Barta's bound for the Heisenberg model on a 10-site fragment of the simple cubic lattice

For 10 spins 1/2, H = Σ Sᵢ·Sⱼ over 15 bonds: 1–2, 1–3, 1–7, 2–4, 2–8, 3–4, 3–9, 4–10, 5–6, 5–7, 6–8, 7–8, 7–9, 8–10, 9–10. Bound the lowest energy E with total Sᶻ = 0, and the step from E to the lowest energy with Sᶻ = 1.

Bounds are rounded outwards (lower ones down, upper ones up) unless marked “about”. Errors and the step's range come from the printed bounds.

Rotating the sublattice {1,4,5,8,9} by π about z (Marshall) makes every exchange element −1/2, so E ≥ min Hψ/ψ for any ψ > 0 on the 252 configurations with 5 spins down. By Lieb–Mattis the ground state has spin (5 − 5)/2 = 0, so E is its energy. If a counts antiparallel bonds, ψ = 1 has Hψ/ψ = 3.75 − a. As a is at most 15 and averages 15×2×5×5/(10×9) = 25/3, −11.25 ≤ E ≤ −4.583.

Take ψ = tᵃ with t = 1.29. Exchanging an antiparallel bond's spins adds −½t^(the change in a) to the diagonal energy. The worst configuration at each a:
a | configurations | down spins of the worst | Hψ/ψ
15 | 2 | {1,4,5,8,9} | −3.75 − ½(t⁻² + 9t⁻⁴ + 4t⁻⁵ + t⁻⁶) ≥ −6.344
13 | 2 | {1,4,6,8,9} | −2.75 − ½(t² + t⁻² + 4t⁻³ + 7t⁻⁴) ≥ −6.079
11 | 24 | {1,4,6,7,9} | −1.75 − ½(t² + 4 + 5t⁻² + t⁻⁴) ≥ −6.265
10 | 32 | {3,4,5,7,8} | −1.25 − ½(2t + 5 + 2t⁻¹ + t⁻²) ≥ −6.116
9 | 52 | {1,4,5,7,9} | −0.75 − ½(t⁶ + t² + 2 + 4t⁻² + t⁻⁴) ≥ −6.269
8 | 60 | {2,4,5,7,8} | −0.25 − ½(t³ + 2t² + 2t + 3) ≥ −5.778
7 | 42 | {1,3,6,7,9} | 0.25 − ½(3t⁴ + t² + 2 + t⁻²) ≥ −6.037
6 | 28 | {1…5} | 0.75 − ½(t⁵ + 2t⁴ + t³ + 2) ≥ −5.879
5 | 10 | {1,3,5,7,9} | 1.25 − ½(t⁶ + 3t⁴ + t²) ≥ −6.041
So E ≥ −6.344. Raising t worsens the row a = 9, and lowering it a = 15. Numerically, those values of a hold 15% and 26% of the true state's weight.

For comparison, H is the sum of the stars of 2, 3 and 4 bonds around {1,4,5,8,9}, with the minima −(2 + 2)/4, −(3 + 2)/4 and −(4 + 2)/4, so E ≥ −1 − 3×1.25 − 1.5 = −6.25.

The eigenvector certifies −5.89649 ≤ E ≤ −5.89648. Barta's and Rayleigh's bounds, each optimized, with parameters counted after symmetry and errors relative to that upper end:
  tᵃ (1 parameter): −6.310 (7.0%) and −5.744 (2.6%)
  a factor per bond (7 parameters): −6.184 (4.9%) and −5.820 (1.3%)
  + pairs at distance 2 (13 parameters): −6.088 (3.2%) and −5.869 (0.47%)
  + all pairs (14 parameters): −6.080 (3.1%) and −5.870 (0.45%)
Rayleigh's best t is about 1.383, and at its unrounded value Barta's bound is about −8.7.

With 4 spins down, such functions give [−5.428, −5.193]. So by them alone the singlet–triplet gap lies between −5.428 + 5.87 = 0.442 and −5.193 + 6.08 = 0.887. That sector's eigenvector certifies [−5.20531, −5.20530], and the two eigenvectors narrow the difference to [0.69117, 0.69119].